26 free fermions in a floor plan of eight rectangles

· · · A ·
· · B C D
E F G H ·

The lettered columns are 3, 1, 3, 3 and 2 wide, and the rows, from the top, 1, 3 and 2 high. Spinless fermions fill the lowest 26 levels λₙ of the continuum −∇² in their union, which has hard walls. Bound each level and the total energy. Do these levels obey Pólya's conjecture?

Bounds are rounded outwards (lower ones down, upper ones up), and the levels' ratios to Pólya's bound are rounded down. Gaps and percentages come from the printed bounds.

With area 47, the Li–Yau bound on the sum is 2π×26²/47 ≥ 90.37. Cutting the region into rectangles, and freeing each side that isn't entirely wall, lowers every level. A rectangle's levels are π² times the sum of (half-waves/length)² along x and y:

piece | size | hard on | levels/π²
ACH | 3×6 | bottom, top | 0 + (1/6)² = 1/36; 0 + (1/3)² = 1/9; (1/3)² + (1/6)² = 5/36; (1/3)² + (1/3)² = 2/9; 0 + (1/2)² = 1/4; (1/3)² + (1/2)² = 13/36; 0 + (2/3)² = 4/9; (2/3)² + (1/6)² = 17/36; (1/3)² + (2/3)² = 5/9; (2/3)² + (1/3)² = 5/9; 0 + (5/6)² = 25/36; (2/3)² + (1/2)² = 25/36; too high: (1/3)² + (5/6)² = 29/36
BG | 3×5 | bottom, top | 0 + (1/5)² = 1/25; (1/3)² + (1/5)² = 34/225; 0 + (2/5)² = 4/25; (1/3)² + (2/5)² = 61/225; 0 + (3/5)² = 9/25; (1/3)² + (3/5)² = 106/225; (2/3)² + (1/5)² = 109/225; (2/3)² + (2/5)² = 136/225; 0 + (4/5)² = 16/25; too high: (1/3)² + (4/5)² = 169/225
D | 2×3 | right, bottom, top | (1/4)² + (1/3)² = 25/144; (1/4)² + (2/3)² = 73/144; (3/4)² + (1/3)² = 97/144; too high: (3/4)² + (2/3)² = 145/144
EF | 4×2 | left, bottom, top | (1/8)² + (1/2)² = 17/64; (3/8)² + (1/2)² = 25/64; (5/8)² + (1/2)² = 41/64; too high: (1/8)² + 1 = 65/64

Hard partitions raise every level:

piece | size | levels/π²
A | 3×1 | too high: (1/3)² + 1 = 10/9
BCGH | 6×5 | (1/6)² + (1/5)² = 61/900; (1/3)² + (1/5)² = 34/225; (1/6)² + (2/5)² = 169/900; (1/3)² + (2/5)² = 61/225; (1/2)² + (1/5)² = 29/100; (1/6)² + (3/5)² = 349/900; (1/2)² + (2/5)² = 41/100; (1/3)² + (3/5)² = 106/225; (2/3)² + (1/5)² = 109/225; (2/3)² + (2/5)² = 136/225; (1/2)² + (3/5)² = 61/100; (1/6)² + (4/5)² = 601/900; (5/6)² + (1/5)² = 661/900; (1/3)² + (4/5)² = 169/225; (2/3)² + (3/5)² = 181/225; (5/6)² + (2/5)² = 769/900; (1/2)² + (4/5)² = 89/100; (1/6)² + 1 = 37/36; 1 + (1/5)² = 26/25; (5/6)² + (3/5)² = 949/900; too high: (2/3)² + (4/5)² = 244/225
D | 2×3 | (1/2)² + (1/3)² = 13/36; (1/2)² + (2/3)² = 25/36; too high: 1 + (1/3)² = 10/9
EF | 4×2 | (1/4)² + (1/2)² = 5/16; (1/2)² + (1/2)² = 1/2; (3/4)² + (1/2)² = 13/16; (1/4)² + 1 = 17/16; too high: (1/2)² + 1 = 5/4

Crouzeix–Raviart levels μₙ on triangles of diameter at most h give 1/λₙ ≤ 1/μₙ + (0.1893h)² (Liu). This proves λ₂₈ ≥ 9.92, which lets the Lehmann–Goerisch method turn 27 piecewise polynomial Ritz functions into lower bounds. Level by level, there are four lower bounds and two upper ones:

n | ≥ cut | ≥ enclosing 12×6 box | ≥ Liu | ≥ Lehmann | ≤ Ritz | ≤ partitioned
1 | 0.274 | 0.342 | 0.568 | 0.57153 | 0.57154 | 0.669
2 | 0.394 | 0.548 | 1.135 | 1.14174 | 1.14175 | 1.492
3 | 1.096 | 0.891 | 1.651 | 1.66028 | 1.66030 | 1.854
4 | 1.370 | 1.165 | 1.881 | 1.89561 | 1.89563 | 2.676
5 | 1.491 | 1.370 | 2.340 | 2.35555 | 2.35557 | 2.863
6 | 1.579 | 1.370 | 2.677 | 2.69788 | 2.69790 | 3.085
7 | 1.713 | 1.713 | 2.967 | 2.98451 | 2.98452 | 3.565
8 | 2.193 | 1.987 | 3.134 | 3.15888 | 3.15889 | 3.828
9 | 2.467 | 2.193 | 3.527 | 3.56085 | 3.56087 | 4.047
10 | 2.621 | 2.535 | 4.050 | 4.09763 | 4.09765 | 4.650
11 | 2.675 | 2.741 | 4.145 | 4.18256 | 4.18257 | 4.782
12 | 3.553 | 2.741 | 4.480 | 4.52310 | 4.52312 | 4.935
13 | 3.564 | 2.810 | 4.764 | 4.82372 | 4.82375 | 5.966
14 | 3.855 | 3.084 | 5.074 | 5.12984 | 5.12986 | 6.021
15 | 4.386 | 3.564 | 5.425 | 5.49299 | 5.49302 | 6.591
16 | 4.649 | 3.564 | 5.911 | 5.99700 | 5.99705 | 6.854
17 | 4.660 | 3.632 | 6.289 | 6.37381 | 6.37387 | 7.249
18 | 4.781 | 4.180 | 6.353 | 6.43871 | 6.43876 | 7.414
19 | 5.003 | 4.455 | 6.621 | 6.71427 | 6.71435 | 7.940
20 | 5.483 | 4.455 | 6.959 | 7.06502 | 7.06513 | 8.020
21 | 5.483 | 4.660 | 7.466 | 7.58296 | 7.58315 | 8.434
22 | 5.965 | 4.660 | 7.658 | 7.77836 | 7.77860 | 8.784
23 | 6.316 | 4.934 | 7.989 | 8.13656 | 8.13678 | 10.144
24 | 6.322 | 5.003 | 8.483 | 8.64470 | 8.64551 | 10.265
25 | 6.648 | 5.483 | 8.679 | 8.85805 | 8.85895 | 10.407
26 | 6.853 | 5.483 | 8.768 | 8.94093 | 8.94164 | 10.487

Below, bracketing sums the cut and partitioned columns, and the finer Liu row and the last row sum theirs. The other rows are separate runs. Rows with a polynomial degree use Lehmann–Goerisch and Ritz, on meshes that are plain or graded towards the re-entrant corners. Liu's totals are compared with the last upper bound.

method | size | total ≥ | total ≤ | gap/upper | time
bracketing | 4 and 4 pieces | 95 | 154 | 38% | –
Liu, h = 0.79 | 620 edges | 108.1 | – | 17% | 0.2 s
Liu, h = 0.20 | 10256 edges | 128.9 | – | 1.5% | 3.0 s
degree 2 | 189 functions | no bound, as Ritz value 27 is 10.48 | 137.4 | – | 10 ms
degree 3 | 445 functions | 124.7 | 131.5 | 5.2% | 50 ms
degree 3, graded | 853 functions | 127.1 | 131.2 | 3.1% | 0.1 s
degree 5, graded | 3601 functions | 130.8070 | 130.8108 | 0.0029% | 0.5 s

Pólya's λₙ ≥ 4πn/47 holds for all 26: in order, the levels are at least 2.13, 2.13, 2.06, 1.77, 1.76, 1.68, 1.59, 1.47, 1.47, 1.53, 1.42, 1.40, 1.38, 1.37, 1.36, 1.40, 1.40, 1.33, 1.32, 1.32, 1.35, 1.32, 1.32, 1.34, 1.32, 1.28 times as high. Summed, it would give 93.84, or 72% of the last upper bound.